Three different atoms in a one-dimensional trap

Atoms A, B and C of masses 1, 1 and 2 move on a continuous line, each in a harmonic trap with ħ = ω = 1. Pairs repel by gδ(x − x′), with g(AB) = 0, g(AC) = 3 and g(BC) = 5. E is the lowest level of even parity of the internal motion, without the centre of mass's ½.

Bounds are rounded outwards (lower ones down, upper ones up). Gaps come from the printed numbers.

In mass-scaled coordinates this is a plane oscillator, where a pair of reduced mass μ makes a δ line of strength γ = g√μ: 3√(2/3) = 2.4495 for AC and 5√(2/3) = 4.0825 for BC. Each ordering fills a wedge of angle φ, with cos²φ = (1/2) × (2/3)/1² = 1/3 (54.736°) for BAC, cos²φ = (1/2) × (2/3)/1² = 1/3 (54.736°) for ABC and cos²φ = (2/3) × (2/3)/2² = 1/9 (70.529°) for ACB. Free levels are 1, 3, 3, 3, 5, 5, 5, 5, …, and hard cores on all three pairs give 1 + 180°/70.529° in ACB, so 1 ≤ E ≤ 3.553.

In the free state with (0, 0) quanta along and across AB, √π V = 2.4495 + 4.0825 ≈ 6.532, so first order estimates 1 + 6.532/√π = 4.685, beyond even the hard-core value.

Weinstein weakens each line by letting it act on only n Hermite modes. With G their free resolvent, each negative eigenvalue of 1/γ + G(ε) is a level lifted above ε. Take ε = 2.15 and the mode exp(−x²/2), which leaves 1.65 for the motion across. On one line G = Γ(−0.575)/2Γ(−0.075) = 0.12960. Between lines √π G = Σⱼ C(2j, j) 4⁻ʲ cos²ʲφ/(2j + 1 − ε):
AC and BC: −1/1.15 + (1/18)/0.85 + (1/216)/2.85 + (5/11664)/4.85 + 4.17×10⁻⁵/6.85 + …, so the whole series gives G = −0.45275.
On AC and BC, 1/γ + G = [[0.40825 + 0.12960, −0.45275], [−0.45275, 0.24495 + 0.12960]], with eigenvalues −0.0039 and 0.916. Of one free level under 2.15, none can stay, so E ≥ 2.15. At 2.2, [[0.581, −0.430], [−0.430, 0.418]] lifts zero of one, too few.

Rayleigh–Ritz with polynomials in each wedge's polar coordinates gives upper bounds. Gaps are relative to the shift from 1, about 1.30.
n | trial functions | lower | upper | gap | time
1 | 7 | 2.15 | 2.35 | 15% | 50 ms
2 | 19 | 2.278 | 2.300 | 1.7% | 50 ms
4 | 61 | 2.2932 | 2.2975 | 0.33% | 50 ms
8 | 127 | 2.2962 | 2.2974 | 0.092% | 60 ms
16 | 271 | 2.29704 | 2.29739 | 0.027% | 0.12 s
32 | 433 | 2.29726 | 2.29738 | 0.0092% | 0.28 s
So 2.29726 ≤ E ≤ 2.29738. Eight modes give 1.757 without AC (whose trial ⟨V⟩ is 0.192) and 1.638 without BC (whose trial ⟨V⟩ is 0.157).

The same methods enclose the other low levels of this symmetry.
level | free | bounds (lower at n = 8) | all cores hard
second | 3 | [3.22935, 3.22946] | 1 + 180°/54.736° ≈ 4.289 in BAC
third | 3 | [3.955084, 3.955087] | 1 + 180°/54.736° ≈ 4.289 in ABC
fourth | 3 | [4.1970, 4.2002] | 3 + 180°/70.529° ≈ 5.552 in ACB
fifth | 5 | [5.19327, 5.19353] | 1 + 360°/70.529° ≈ 6.104 in ACB
sixth | 5 | [5.517495, 5.517518] | 3 + 180°/54.736° ≈ 6.289 in BAC

Scaling all couplings:
g(AC), g(BC) | lower at n = 16 | upper
0.3, 0.5 | 1.3211134 | 1.3211234
1.5, 2.5 | 2.00010 | 2.00032
6, 10 | 2.47726 | 2.47764
30, 50 | 2.61372 | 2.61406